Moment hierarchy for the spin-1/2 Heisenberg model on a bond-depleted square lattice, J = (1, 0.6, 0.2, 0.4)

Spins 1/2 sit on an infinite square lattice with 1/4 of its bonds removed. Its 2D cell has six sites (A, B1, B2, C1, C2, D), and D(1,0) is D shifted by (1,0) cells. Each cell's nine bonds form four symmetry classes:
class 1, J₁ = 1: A–D, A–D(1,0) (making chains)
class 2, J₂ = 0.6: B1–C1, B1–C1(1,0), B2–C2, B2–C2(1,0) (making chains)
class 3, J₃ = 0.2: A–B1, A–B2 (making three-site paths)
class 4, J₄ = 0.4: C1–C2(0,−1) (making dimers)
H = Σ J Sᵢ·Sⱼ counts each bond once, with ħ = 1. Bound the ground-state energy per site, e.

Bounds and proved ranges are rounded outwards (lower ends down, upper ends up), and a tiny safety margin can shift even round values. Gaps and percentages come from the printed numbers.

Let c₁, c₂, c₃, c₄ be the means of ⟨S·S⟩ over each class. Then e = (1/3)c₁ + 0.4 c₂ + (1/15)c₃ + (1/15)c₄. Squares give a first bound. Their four-spin terms cancel by S×S = iS, and an unbonded pair is given its extreme S·S.
Let S be A's spin, and L₁ the sum over D, D(1,0) and L₃ the sum over B1, B2. For U = −2.09 S − 0.5 L₁ − 0.08 L₃ + iS×(L₁ + 0.16 L₃) and V = 1.04 + S·(L₁ + 0.16 L₃),
  0 ≤ U†·U + V² = 4.357675 + 6.35 S·L₁ + 1.2848 S·L₃ + L₁² + 0.32 L₁·L₃ + 0.0256 L₃².
On average S·L₁ = 2c₁, S·L₃ = 2c₃, L₁² ≤ 2, L₁·L₃ ≤ 1 and L₃² ≤ 2, so 12.7 c₁ + 2.5696 c₃ ≥ −6.728875.
Let S be C1's spin, and L₂ the sum over B1, B1(−1,0) and L₄ the spin of C2(0,−1). For U = −2.08 S − 0.5 L₂ − 0.14 L₄ + iS×(L₂ + 0.27 L₄) and V = 1.04 + S·(L₂ + 0.27 L₄),
  0 ≤ U†·U + V² = 4.3264 + 6.32 S·L₂ + 2.1187 S·L₄ + L₂² + 0.545 L₂·L₄ + 0.074275 L₄².
On average S·L₂ = 2c₂, S·L₄ = c₄, L₂² ≤ 2, L₂·L₄ ≤ 0.5 and L₄² = 0.75, so 12.64 c₂ + 2.1187 c₄ ≥ −1064737/160000.
Multiplying by 0.02625 and 0.03165 and adding gives e ≥ −0.38726 + R, with the remainder R = −0.00005 c₁ − 0.00006 c₂ − 0.00079 c₃ − 0.0004 c₄ (rounded away from zero). Since c₁ ≤ 1/4, c₂ ≤ 1/4, c₃ ≤ 1/4 and c₄ ≤ 1/4, R ≥ −0.00033. So e ≥ −0.3876.

Any state bounds e from above. These repeat a unit along the given cell vectors, perhaps with commuting or disjoint gates on top, so that interval arithmetic can evaluate them on the infinite lattice.
optimized unit | repeated by | e ≤
twelve unentangled spins | (1,0) (0,2) | −0.2166
twelve spins with 18 commuting gates exp(−iθSᶻSᶻ), one a bond, in local axes | (1,0) (0,2) | −0.3192
one 16-site and one 8-site cluster | (4,0) (0,1) | −0.3185
one 16-site and one 8-site cluster joined by three 4-site gates | (4,0) (0,1) | −0.3309

The matrix ⟨P†Q⟩ over any list of operators is positive semidefinite in every state. A ground state averaged over symmetries keeps its energy, so entries can be equated under translations and 4 point operations, and many vanish or coincide by spin symmetries and time reversal. Optimizing over the remaining entries, or moments, is a semidefinite program, whose dual certificate is verified in interval arithmetic. Lists are centred on A, B1, C1 and D, with 1 included, and reach is the sum of an operator's sites' distances from the centre, in bonds. For example, with A, D, B1 as sites 0 to 2, the matrix's real part, summed over components, includes
P \ Q | S₀ | S₁ | S₂ | iS₀×S₁ | iS₀×S₂
S₀ | 3/4 | c₁ | c₃ | −c₁ | −c₃
S₁ | c₁ | 3/4 | ⟨S₁·S₂⟩ | c₁ | 0
S₂ | c₃ | ⟨S₁·S₂⟩ | 3/4 | 0 | c₃
iS₀×S₁ | −c₁ | c₁ | 0 | 3/8 − (1/2)c₁ | (1/2)⟨S₁·S₂⟩
iS₀×S₂ | −c₃ | 0 | c₃ | (1/2)⟨S₁·S₂⟩ | 3/8 − (1/2)c₃

rung | operators added (how many at each centre) | moments | e ≥ | relative gap to −0.3309 | uncertified c₁, c₂, c₃, c₄ | seconds
1 | Sᵢ to reach 1 (5+4+4+3) | 12 | −0.6501 | 96% | −0.75, −0.75, −0.75, −0.75 | <0.1
2 | Sᵢ to reach 4 (33+33+35+29) | 122 | −0.6501 | 96% | −0.75, −0.75, −0.75, −0.75 | <0.1
3 | Sᵢ·Sⱼ on bonds to reach 5 (24+22+23+18) | 216 | −0.4665 | 41% | −0.57, −0.57, −0.36, −0.39 | 0.1
4 | Sᵢ×Sⱼ on bonds to reach 5 (24+22+23+18) | 404 | −0.3611 | 9.1% | −0.45, −0.45, −0.19, −0.27 | 0.3
5 | rank-2 SᵢSⱼ on bonds to reach 5 (24+22+23+18) | 404 | −0.3611 | 9.1% | −0.45, −0.45, −0.19, −0.27 | 0.3
6 | products of spins two steps apart to reach 2 (36+30+27+21) | 830 | −0.3576 | 8.1% | −0.45, −0.44, −0.17, −0.26 | 0.8
7 | three-spin products to reach 3 (48+40+36+28) | 1244 | −0.3531 | 6.7% | −0.45, −0.44, −0.15, −0.24 | 2
8 | Sᵢ to reach 6 (73+70+70+61); Sᵢ×Sⱼ on bonds to reach 9 (62+62+64+52); products of spins two steps apart to reach 4 (96+90+87+75); three-spin products to reach 5 (56+60+48+52) | 4464 | −0.3494 | 5.6% | −0.45, −0.44, −0.15, −0.24 | 31
Rank 2 is the symmetric traceless part of the tensor product, and pairs two steps apart get all three products. Three-spin products live on connected triples, as Sᵢ(Sⱼ·Sₖ) and Sᵢ·(Sⱼ×Sₖ). The levels of a two-arm star require 2c₁ ≥ −1, but rungs 1, 2 and 3 have −1.50, −1.50 and −1.14. Rung 4 has −0.90.

Starting from rung 7's −0.3531, each group of operators is either dropped or extended by one shell, and the extensions' gains were used to choose rung 8:
operators | e ≥ if dropped | next reach (how many) | moments | e ≥ if extended
Sᵢ | −0.3574 | 5 (49+51+51+43) | 1585 | −0.3528
Sᵢ·Sⱼ on bonds | −0.3532 | 7 (38+39+41+34) | 1436 | −0.3530
Sᵢ×Sⱼ on bonds | −0.3576 | 7 (38+39+41+34) | 1625 | −0.3512
rank-2 SᵢSⱼ on bonds | −0.3531 | 7 (38+39+41+34) | 1817 | −0.3531
products of spins two steps apart | −0.3538 | 4 (96+90+87+75) | 2129 | −0.3522
three-spin products | −0.3576 | 5 (56+60+48+52) | 1839 | −0.3528
Of the extensions that were run, that of Sᵢ×Sⱼ on bonds gains most, 0.0019 or 8.6% of that rung's gap. Adding Sᵢ·Sⱼ on bonds gained 0.1836 at first, but only 0.0001 of that is lost by dropping them now.

Rung 8 raises the −0.3876 worked out above to −0.3494, with a separate certificate that isn't printed. So −0.3494 ≤ e ≤ −0.3309, which is 0.1143 to 0.1328 below the unentangled state's −0.2166. Quantum Monte Carlo on 960 sites at temperature 1/40 gives an uncertified −0.3392 ± 0.0001, 55% of the way from the lower bound to the upper. Minimizing and maximizing a mean under rung 7 and e ≤ −0.3309 bounds it too.
symmetry-averaged mean | rung 8, uncertified | best trial state | proved range
c₁ | −0.446 | −0.438 | −0.458 to −0.369
c₂ | −0.436 | −0.424 | −0.458 to −0.338
c₃ | −0.151 | −0.015 | not run
c₄ | −0.243 | −0.218 | −0.517 to 0.142
S·S on A–C1 (2 steps) | 0.114 | not run | −0.172 to 0.221
S·S on A–A(1,0) (2 steps) | 0.198 | not run | ≥ 0.018
S·S on A–B1(1,0) (3 steps) | −0.124 | not run | −0.289 to 0.183
S·S on A–C1(0,1) (3 steps) | −0.120 | not run | not run
S·S on A–B1(0,1) (4 steps) | 0.130 | not run | not run

At other values of J₂, rung 7 and a state with commuting gates, its repeating unit and angles chosen afresh for each row, give these bounds, beside the rung's uncertified means:
J₂ | e ≥ | e ≤ | relative gap | c₁ | c₂ | c₃ | c₄ | S·S on A–C1
0 | −0.2117 | −0.1992 | 6.3% | −0.45 | 0.00 | −0.19 | −0.75 | 0.00
0.2 | −0.2411 | −0.2210 | 9.1% | −0.45 | −0.37 | −0.18 | −0.47 | 0.11
0.4 | −0.2950 | −0.2677 | 10% | −0.45 | −0.43 | −0.16 | −0.31 | 0.12
0.8 | −0.4124 | −0.3720 | 11% | −0.45 | −0.45 | −0.15 | −0.21 | 0.11
1 | −0.4722 | −0.4252 | 11% | −0.45 | −0.45 | −0.14 | −0.19 | 0.11
1.4 | −0.5925 | −0.5322 | 11% | −0.45 | −0.45 | −0.13 | −0.16 | 0.11